One electron in B₃H₃¹⁷⁺, with neighbouring nuclei 1.2 bohr apart

Nuclei of charges 5, 5, 5, 1, 1 and 1 are fixed on one triangle and then the other of a right prism with all edges 1.2 bohr. In atomic units and in the continuum, an electron has h = −∇²/2 − Σ Zₖ/rₖ. Bound its lowest level E.

Final and intermediate bounds are rounded outwards (lower ones down, upper ones up), with their coefficients rounded in the safe direction and distances between nuclei down. Gaps come from the printed bounds.

1. The united atom. With kinetic shares 5/18, 5/18, 5/18, 1/18, 1/18, 1/18, h is an average of atoms of charge 18, so E ≥ −18²/2 = −162.

2. A ball around each nucleus. For any vector field F, −∇² ≥ div F − F². Take F outward, of size Z(1 − x²) with x = r/a, in disjoint balls of radius a, and zero outside. In a ball that leaves the potential −W, with W ≤ Z²(1 − x²)²/2 + 2Zx/a + Σ Zₖ/(dₖ − ax), summed over the other nuclei at distances dₖ. That sum is convex, so it lies below its chord. The resulting quartic is convex for x ≥ 0.6, and below that x² − x⁴/2 ≥ 0.82x². Outside the balls the attraction is harmonic, so it peaks on a surface, where it's below W. Hence E ≥ −max W.
Nuclei 1, 2 and 3, a = 0.6: the chord runs from 11/1.2 + 2/1.697 ≤ 10.35 to 11/0.6 + 2/1.097 ≤ 20.16, so
W ≤ 22.85 + 26.48x − 25x² + 25x⁴/2 ≤ max(22.85 + 0.6·26.48 − 0.36·20.5, 36.83) = 36.83.
Nuclei 4, 5 and 6, a = 0.6: the chord runs from 7/1.2 + 10/1.697 ≤ 11.73 to 7/0.6 + 10/1.097 ≤ 20.79, so
W ≤ 12.23 + 12.40x − x² + x⁴/2 ≤ max(12.23 + 0.6·12.40 − 0.36·0.82, 24.13) = 24.13.
So E ≥ −36.83.

3. A trial state. Put e^(−s) at nucleus 1, with s = 5r. Its kinetic energy is (1/2)·5², and its potential is 5·v(s), with v = 1/s − (1/s + 1)e^(−2s).
Charge 5 at the centre: v = 1.
Charge 11 at distance 1.2: s = 6 and v ≥ 0.16665.
Charge 2 at distance 1.2√2: s ≤ 8.4853 and v ≥ 0.11785.
So E ≤ (1/2)·5² − 5·(5 + 11·0.16665 + 2·0.11785) ≤ −22.84.

Result: −36.83 ≤ E ≤ −22.84. Relative to the trial state's total binding, 22.84, the gaps are 609% (united atom) and 61.3% (balls). A Gaussian basis gives −23.58 (uncertified), 13.25 above the lower bound and 0.74 below the upper. The nuclei repel by 93/1.2 + 30/(1.2√2) ≥ 95.17, so the total is at least 58.34, above the −25/2 of separated nuclei.

Second case. Nuclei of charges 5, 5, 5, 1, 1 and 1 are fixed on one triangle and then the other of a right prism with all edges 2 bohr.

1. The united atom. As in the last case.

2. A ball around each nucleus.
Nuclei 1, 2 and 3, a = 1: the chord runs from 11/2 + 2/2.828 ≤ 6.208 to 11 + 2/1.828 ≤ 12.10, so
W ≤ 18.708 + 15.90x − 25x² + 25x⁴/2 ≤ max(18.708 + 15.90²/(4·20.5), 22.108) ≤ 22.11.
Nuclei 4, 5 and 6, a = 1: the chord runs from 7/2 + 10/2.828 ≤ 7.037 to 7 + 10/1.828 ≤ 12.48, so
W ≤ 7.537 + 7.443x − x² + x⁴/2 ≤ max(7.537 + 0.6·7.443 − 0.36·0.82, 14.48) = 14.48.
So E ≥ −22.11.

3. A trial state. Put e^(−s) at nucleus 1, with s = 5r. Its kinetic energy is (1/2)·5², and its potential is 5·v(s), with v = 1/s − (1/s + 1)e^(−2s).
Charge 5 at the centre: v = 1.
Charge 11 at distance 2: s = 10 and v ≥ 0.099999.
Charge 2 at distance 2√2: s ≤ 14.143 and v ≥ 0.070706.
So E ≤ (1/2)·5² − 5·(5 + 11·0.099999 + 2·0.070706) ≤ −18.70.

Result: −22.11 ≤ E ≤ −18.70. Relative to the trial state's total binding, 18.70, the gaps are 766% (united atom) and 18.2% (balls). The nuclei repel by 93/2 + 30/(2√2) ≥ 57.10, so the total is at least 34.99, above the −25/2 of separated nuclei.

Third case. Nuclei of charges 5, 5, 5, 1, 1 and 1 are fixed on one triangle and then the other of a right prism with all edges 3 bohr.

1. The united atom. As in the last case.

2. A ball around each nucleus.
Nuclei 1, 2 and 3, a = 1.5: the chord runs from 11/3 + 2/4.242 ≤ 4.139 to 11/1.5 + 2/2.742 ≤ 8.063, so
W ≤ 16.639 + 10.60x − 25x² + 25x⁴/2 ≤ max(16.639 + 10.60²/(4·20.5), 14.739) ≤ 18.01.
Nuclei 4, 5 and 6, a = 1.5: the chord runs from 7/3 + 10/4.242 ≤ 4.691 to 7/1.5 + 10/2.742 ≤ 8.314, so
W ≤ 5.191 + 4.957x − x² + x⁴/2 ≤ max(5.191 + 0.6·4.957 − 0.36·0.82, 9.648) ≤ 9.65.
So E ≥ −18.01.

3. A trial state. Put e^(−s) at nucleus 1, with s = 5r. Its kinetic energy is (1/2)·5², and its potential is 5·v(s), with v = 1/s − (1/s + 1)e^(−2s).
Charge 5 at the centre: v = 1.
Charge 11 at distance 3: s = 15 and v ≥ 0.066666.
Charge 2 at distance 3√2: s ≤ 21.214 and v ≥ 0.047138.
So E ≤ (1/2)·5² − 5·(5 + 11·0.066666 + 2·0.047138) ≤ −16.63.

Result: −18.01 ≤ E ≤ −16.63. Relative to the trial state's total binding, 16.63, the gaps are 874% (united atom) and 8.3% (balls). The nuclei repel by 93/3 + 30/(3√2) ≥ 38.07, so the total is at least 20.06, above the −25/2 of separated nuclei.